One electron on the bare nuclei of C₄H₃Cl (SMILES C#C/C=C/Cl)

The 8 nuclei of C₄H₃Cl are fixed by this idealized Z-matrix, in bohr and degrees:
C1
C2 C1 2.25
C3 C2 2.7 C1 180
C4 C3 2.5 C2 121
Cl5 C4 3.25 C3 123 C2 180
H6 C1 2 C2 180
H7 C3 2.05 C2 118 C4 180
H8 C4 2.05 C3 125 C2 0
One nonrelativistic electron in ℝ³ has H = −½Δ − Σ Zᵢ/rᵢ in atomic units. We enclose the deepest levels of this ion, C₄H₃Cl⁴³⁺.

Bounds are rounded outwards (lower ones down, upper ones up). Percentages come from the printed numbers.

Near a nucleus Z, the other 7 attract by Φ + U₁ + U₂ + …, where the multipole Uₗ has the angular mean square (Mₗrˡ)²/(2l+1), so M₁ is the field. Its 1s level should be near e = −Z²/2 − Φ. Distances are shown rounded, but all sums use them unrounded.
Cl5: Φ = 6/9.75 + 6/7.58 + 6/5.07 + 6/3.25 + 1/11.7 + 1/5.41 + 1/4.44 ≈ 4.933, so e ≈ −149.433. The fields, 0.57 from C4, 0.23 from C3, 0.10 from C2, 0.063 from C1 and 3 more, combine to M₁ = 1.03; M₂ = 0.241 and M₃ = 0.062.

Cutting space into disjoint balls and their exterior, with Neumann conditions, lowers every level. For a nucleus alone in a ball of radius d, the slopes of hydrogen's regular s and p solutions at Zd give floors, in units of Z²: Cl (d = 0.9) has its first two levels above −0.501×289 and −0.126×289; C (d = 0.7) has no level under −0.522×36; H (d = 0.6) has no level under −2.557. In Cl5's ball the others attract by at most Σ Z/(distance − 0.9) ≈ 6/8.85 + 6/6.68 + 6/4.17 + 6/2.35 + 1/10.8 + 1/4.51 + 1/3.54, which rounds up to 6.2. The exterior's potential is harmonic, so it is lowest on some ball's surface. For each ball, here are that attraction, the floors under its first two levels, and the floor under the potential on its surface.
ball | others | first | second | surface
C1 | 9.3 | −28.1 | – | −17.9
C2 | 11.8 | −30.6 | – | −20.4
C3 | 12.9 | −31.7 | – | −21.5
C4 | 13.8 | −32.6 | – | −22.4
Cl5 | 6.2 | −151.0 | −42.7 | −25.1
H8 (the worst H) | 13.0 | −15.6 | – | −14.7
So at most one level lies under ρ = −42.7, set by Cl5's second level, and the ground energy is at least −151, against −968 for the united atom. The balls tried give no ρ a full hartree above the 1s levels of C, so those aren't enclosed.

With that count, Temple's lower bound lies about σ²/(−42.7 − e) under the energy of a trial function with variance σ². A plain 1s has σ² ≈ M₁²/Z² + 9M₂²/2Z⁴ + 45M₃²/Z⁶. The factor 1 + Σ Uₗ(1/(lZ²) + r/((l+1)Z)), over l ≤ L, cancels those multipoles and gains about 9M₁²/4Z⁴ + 15M₂²/2Z⁶ + 525M₃²/8Z⁸.
Cl5: σ² ≈ 1.03²/289 + 0.241²/18560 + 0.062²/536390 ≈ 0.0037, and with every remainder bounded it is at most 0.0037, costing 0.0037/107 = 3.5×10⁻⁵. Polarizing gains 2.9×10⁻⁵ + 1.8×10⁻⁸ + 3.6×10⁻¹¹, and leaves σ² ≤ 3.4×10⁻⁶, 1.4×10⁻⁸, 6.0×10⁻⁹ for L = 1, 2, 3.

Temple's and Ritz's bounds take 90 ms of interval arithmetic. The table has the level's enclosure without polarization, its widths before rounding as L grows, and the best enclosure.
level | near | L=0 | widths at L=1, 2, 3 | best | width/Φ
1 | Cl5 | [−149.432734, −149.432699] | 3×10⁻⁸, 1×10⁻¹⁰, 6×10⁻¹¹ | [−149.432727845, −149.432727844] | 2×10⁻⁸%

To more digits Cl5's e is in [−149.4326993, −149.4326992], so level 1 lies between 2.85×10⁻⁵ and 2.87×10⁻⁵ below it. The balls' −151 was 1.0% too low.